The order of the low levels of two electrons on five charges 3/2 (centred tetrahedron, R = 1.5 bohr)

Two electrons move in the continuum around fixed point charges: X(2), X(3), X(4) and X(5) form a regular tetrahedron, at a distance R from X(1) at its centre, where R = 1.5. In atomic units Ĥ = h₁ + h₂ + 1/r₁₂, with h = −∇²/2 − (3/2)/r_X(1) − (3/2)/r_X(2) − (3/2)/r_X(3) − (3/2)/r_X(4) − (3/2)/r_X(5). Energies omit the Coulomb energy among the centres, 4·(9/4)/1.5 + 6·(9/4)/2.4495 ≈ 11.511. The point group is Td, with X(1) at (0, 0, 0) and X(2) at (0.87, 0.87, 0.87) and the others placed by symmetry. Levels are numbered 1¹A₁, 2¹A₁, … in each sector. How much of their order can be proved?

Bounds are rounded outwards (lower ones down, upper ones up). Gaps come from the printed numbers.

The states of h below −1.37 are counted by the eigenvalues above 1 of its Birman–Schwinger kernel. Expanding that in 1425 Sturmians, with a bound on the rest, shows that eigenvalue number 27 is at most 0.959, so there are only 26: 4×a₁ + 5×t₂ + 2×e + t₁. Gaussian orbitals |i⟩ approximate those, and 2×t₂ + a₁ + e more allow for correlation. Bounds on their residuals prove h ≥ Σ eᵢ|i⟩⟨i| − 1.37(1 − P), where P projects on all 35. These are the main ones used below, with their radius about the centre of charge, their mean inverse distance from each kind of centre (which shows where they sit) and their e:

orbital | √⟨r²⟩ | ⟨1/r_X(1)⟩ | ⟨1/r_X(2)⟩ | e
1a₁ | 1.02 | 1.58 | 0.69 | −5.114
1t₂ | 1.58 | 0.74 | 0.75 | −3.855
2a₁ | 1.76 | 1.11 | 0.67 | −3.210
2t₂ | 1.90 | 0.64 | 0.57 | −2.648
1e | 2.1 | 0.55 | 0.50 | −2.382
3a₁ | 2.6 | 0.46 | 0.50 | −2.010
3t₂ | 2.8 | 0.50 | 0.42 | −2.005

Without repulsion a configuration has its bare energy, the sum of its e. A state with an electron outside P is only known to lie above −5.114 − 1.37 = −6.484, a ceiling on every bound from these orbitals. Bazley's projection restores part of the repulsion: by Cauchy–Schwarz, 1/r₁₂ is at least the operator that is (Q r₁₂ Q)⁻¹ on a set Q of configurations and 0 elsewhere, so that replacement lowers every level. Here Q holds all 1225 products, and the true Ĥ in the same space gives upper bounds (33 s). Each gap is relative to the level's distance below the one-electron ion at −5.113.

level | leading configuration (uncertified) | its bare energy | lower | upper | gap
1¹A₁ | (1a₁)² 96% | −5.114 − 5.114 = −10.228 | −9.357 | −9.308 | 1.2%
1³T₂ | 1a₁ 1t₂ 99% | −5.114 − 3.855 = −8.969 | −8.407 | −8.396 | 0.34%
1¹T₂ | 1a₁ 1t₂ 96% | −5.114 − 3.855 = −8.969 | −8.264 | −8.232 | 1.0%
1³A₁ | 1a₁ 2a₁ 99% | −5.114 − 3.210 = −8.324 | −7.774 | −7.747 | 1.0%
2¹A₁ | 1a₁ 2a₁ 87% | −5.114 − 3.210 = −8.324 | −7.614 | −7.507 | 4.5%
1¹E | (1t₂)² 92% | −3.855 − 3.855 = −7.710 | −7.246 | −7.237 | 0.42%
1³T₁ | (1t₂)² 99% | −3.855 − 3.855 = −7.710 | −7.240 | −7.231 | 0.42%
2¹T₂ | 1a₁ 2t₂ 76% | −5.114 − 2.648 = −7.762 | −7.237 | −7.214 | 1.1%
2³T₂ | 1a₁ 2t₂ 98% | −5.114 − 2.648 = −7.762 | −7.236 | −7.218 | 0.86%
3¹T₂ | (1t₂)² 68% | −3.855 − 3.855 = −7.710 | −7.040 | −6.993 | 2.5%
1³E | 1a₁ 1e 98% | −5.114 − 2.382 = −7.496 | −7.014 | −6.998 | 0.85%
2¹E | 1a₁ 1e 89% | −5.114 − 2.382 = −7.496 | −6.983 | −6.958 | 1.4%
3¹A₁ | (1t₂)² 79% | −3.855 − 3.855 = −7.710 | −6.946 | −6.888 | 3.3%
2³A₁ | 1a₁ 3a₁ 96% | −5.114 − 2.010 = −7.124 | −6.730 | −6.694 | 2.3%
3³T₂ | 1a₁ 3t₂ 97% | −5.114 − 2.005 = −7.119 | −6.727 | −6.703 | 1.5%
4¹A₁ | 1a₁ 3a₁ 84% | −5.114 − 2.010 = −7.124 | −6.715 | −6.649 | 4.3%
4¹T₂ | 1a₁ 3t₂ 90% | −5.114 − 2.005 = −7.119 | −6.701 | −6.656 | 2.9%
4³T₂ | 1t₂ 2a₁ 97% | −3.855 − 3.210 = −7.065 | −6.591 | −6.571 | 1.4%

The same calculation puts every other level at −6.484 or above, so exactly 4·1 + 2·2 + 6·3 + 1·6 + 5·9 = 77 states lie lower, counting each level's spin and spatial degeneracy. The proved order is 1¹A₁ < 1³T₂ < 1¹T₂ < 1³A₁ < 2¹A₁ < {1¹E, 1³T₁, 2¹T₂, 2³T₂} < {3¹T₂, 1³E} < 2¹E < 3¹A₁ < {2³A₁, 3³T₂, 4¹A₁, 4¹T₂} < 4³T₂, with chains of overlapping enclosures in braces. Within braces, 1¹E lies below 2³T₂; 3³T₂ lies below 4¹T₂. Repulsion puts 2¹E below 3¹A₁, although 1a₁ 1e starts 0.214 above (1t₂)².

Separate Temple–Lehmann bounds with correlated Gaussians narrow 1¹A₁ to [−9.314543, −9.314396], 1³T₂ to [−8.397232, −8.397122], 1¹T₂ to [−8.237057, −8.236847] and 2¹A₁ to [−7.5326, −7.5276].

Where one configuration makes up at least half of both a triplet and a singlet of the same symmetry, the best of these enclosures test Hund's rule. The means are those of the pure configuration in each spin:

configuration | levels | ⟨r₁₂⟩ | ⟨1/r₁₂⟩ | singlet − triplet | lower level
1a₁ 1t₂ | 1³T₂, 1¹T₂ | 1.93, 1.58 | 0.589, 0.808 | [0.160065, 0.160385] | triplet
1a₁ 2a₁ | 1³A₁, 2¹A₁ | 1.93, 1.79 | 0.590, 0.877 | [0.2144, 0.2464] | triplet
1a₁ 2t₂ | 2³T₂, 2¹T₂ | 2.04, 1.98 | 0.564, 0.643 | [−0.019, 0.022] | undecided
1a₁ 1e | 1³E, 2¹E | 2.22, 2.20 | 0.518, 0.558 | [0.015, 0.056] | triplet
1a₁ 3a₁ | 2³A₁, 4¹A₁ | 2.64, 2.64 | 0.441, 0.459 | [−0.021, 0.081] | undecided
1a₁ 3t₂ | 3³T₂, 4¹T₂ | 2.81, 2.79 | 0.429, 0.490 | [0.002, 0.071] | triplet